Driven two-mode Jaynes–Cummings model: which of two sectors lies lower

A doublet (σz = ±1, σ₊ = σ₋† = |↑⟩⟨↓|) couples to untruncated oscillators a and b. In units of a's quantum,
H = a†a + 1.5b†b + 2.5σz + 0.1(abσ₊ + a†b†σ₋) + (σ₊ + σ₋).
E₁ is the lowest energy among the states that H connects to |0,0,↓⟩ (no quanta in a, none in b), and E₂ the same for |1,0,↓⟩. Enclose E₂ − E₁.

Bounds are rounded outwards (lower ones down, upper ones up), and pivots are rounded down. Gaps come from the printed numbers.

First sector. abσ₊ annihilates |0,0,↓⟩, and σ₊ and a†b†σ₋ alternately generate |0,0,↓⟩, |0,0,↑⟩, |1,1,↓⟩, |1,1,↑⟩, |2,2,↓⟩, …. In this chain d(n) = ⟨n|H|n⟩ and β(n) = ⟨n−1|H|n⟩², counting sites from 0.
|j,j,↓⟩: d(2j) = j + 1.5j − 2.5 = 2.5j − 2.5, β(2j) = 0.01j².
|j,j,↑⟩: d(2j+1) = j + 1.5j + 2.5 = 2.5j + 2.5, β(2j+1) = 1.
Thus d = −2.5, 2.5, 0, 5, 2.5, 7.5, 5, 10, … and β = 0, 1, 0.01, 1, 0.04, 1, 0.09, 1, ….

Second sector. abσ₊ annihilates |1,0,↓⟩, and σ₊ and a†b†σ₋ alternately generate |1,0,↓⟩, |1,0,↑⟩, |2,1,↓⟩, |2,1,↑⟩, |3,2,↓⟩, ….
|j+1,j,↓⟩: d(2j) = (j+1) + 1.5j − 2.5 = 2.5j − 1.5, β(2j) = 0.01j(j+1).
|j+1,j,↑⟩: d(2j+1) = (j+1) + 1.5j + 2.5 = 2.5j + 3.5, β(2j+1) = 1.
Thus d = −1.5, 3.5, 1, 6, 3.5, 8.5, 6, 11, … and β = 0, 1, 0.02, 1, 0.06, 1, 0.12, 1, ….

In the first sector, ψ = (10, −2) has Σψ² = 104 and Σdψ² = −250 + 10 = −240, and the links subtract 2(20√1) ≥ 40, so ⟨H⟩ ≤ (−240 − 40)/104 ≤ −2.692. For any weight q > 0, a link can lower the energy by at most qψ(n)² + (β/q)ψ(n−1)², by a completed square. So H ≥ diag R, with R(n) = d(n) − q(n) − β(n+1)/q(n+1) and q(0) = 0. In the second sector, q(2j) = j+1 and q(2j+1) = 5 give, for n ≥ 1,
R(2j) = 2.5j − 1.5 − (j+1) − 0.2 = 1.5j − 2.7,
R(2j+1) = 2.5j + 3.5 − 5 − 0.01(j+1) = 2.49j − 1.51.
Beyond site 3, R(n) ≥ R(4) = 0.3 ≥ x = −1.694, so there the pivots of H − x, eliminated inwards by p(n) = d(n) − x − β(n+1)/p(n+1), are at least q(n). From q(4) = 3, rounding down:
p(3): 7.694 − 0.06/3 → 7.674
p(2): 2.694 − 1/7.674 → 2.563
p(1): 5.194 − 0.02/2.563 → 5.186
p(0): 0.194 − 1/5.186 → 0.001
All are positive, so E₂ ≥ −1.694 > −2.692 ≥ E₁.

Conversely, for E₂, ψ = (10, −2) has Σψ² = 104 and Σdψ² = −150 + 14 = −136, and the links subtract 2(20√1) ≥ 40, so ⟨H⟩ ≤ (−136 − 40)/104 ≤ −1.692. For E₁, q(2j) = 2j and q(2j+1) = 5 give
R(2j) = 2.5j − 2.5 − 2j − 0.2 = 0.5j − 2.7,
R(2j+1) = 2.5j + 2.5 − 5 − 0.005(j+1) = 2.495j − 2.505.
Beyond site 3, R(n) ≥ R(4) = −1.7 ≥ x = −2.694, and from q(4) = 4:
p(3): 7.694 − 0.04/4 → 7.684
p(2): 2.694 − 1/7.684 → 2.563
p(1): 5.194 − 0.01/2.563 → 5.19
p(0): 0.194 − 1/5.19 → 0.001
Hence 0.998 ≤ E₂ − E₁ ≤ −1.692 + 2.694 = 1.002.

With more digits, and the two gaps' sum relative to the splitting of about 1.00:
last site kept | E₁ | E₂ | both gaps/splitting | decided | time
1 | [−2.69277, −2.69258] | [−1.69295, −1.69258] | 5.6e-4 | yes | 5 ms
2 | [−2.692726, −2.692715] | [−1.692870, −1.692848] | 3.3e-5 | yes | 5 ms
3 | [−2.6927220556, −2.6927220463] | [−1.692861906, −1.692861868] | 4.7e-8 | yes | 5 ms
So 0.999860140 ≤ E₂ − E₁ ≤ 0.999860188 from the last row, against 1 without the coupling. The last row's upper states have ⟨a†a⟩ ≈ 5.54e-5, ⟨b†b⟩ ≈ 5.54e-5 and ⟨σz⟩ ≈ −0.928, against ⟨a†a⟩ ≈ 1.00, ⟨b†b⟩ ≈ 1.11e-4 and ⟨σz⟩ ≈ −0.928 (uncertified).

With the couplings scaled by λ:
λ | E₂ − E₁
0.25 | [0.9999, 1.0000]
0.5 | [0.9999, 1.0000]
0.75 | [0.9999, 1.0000]
1 | [0.9998, 0.9999]
1.25 | [0.9996, 0.9997]
1.5 | [0.9993, 0.9994]
2 | [0.9983, 0.9984]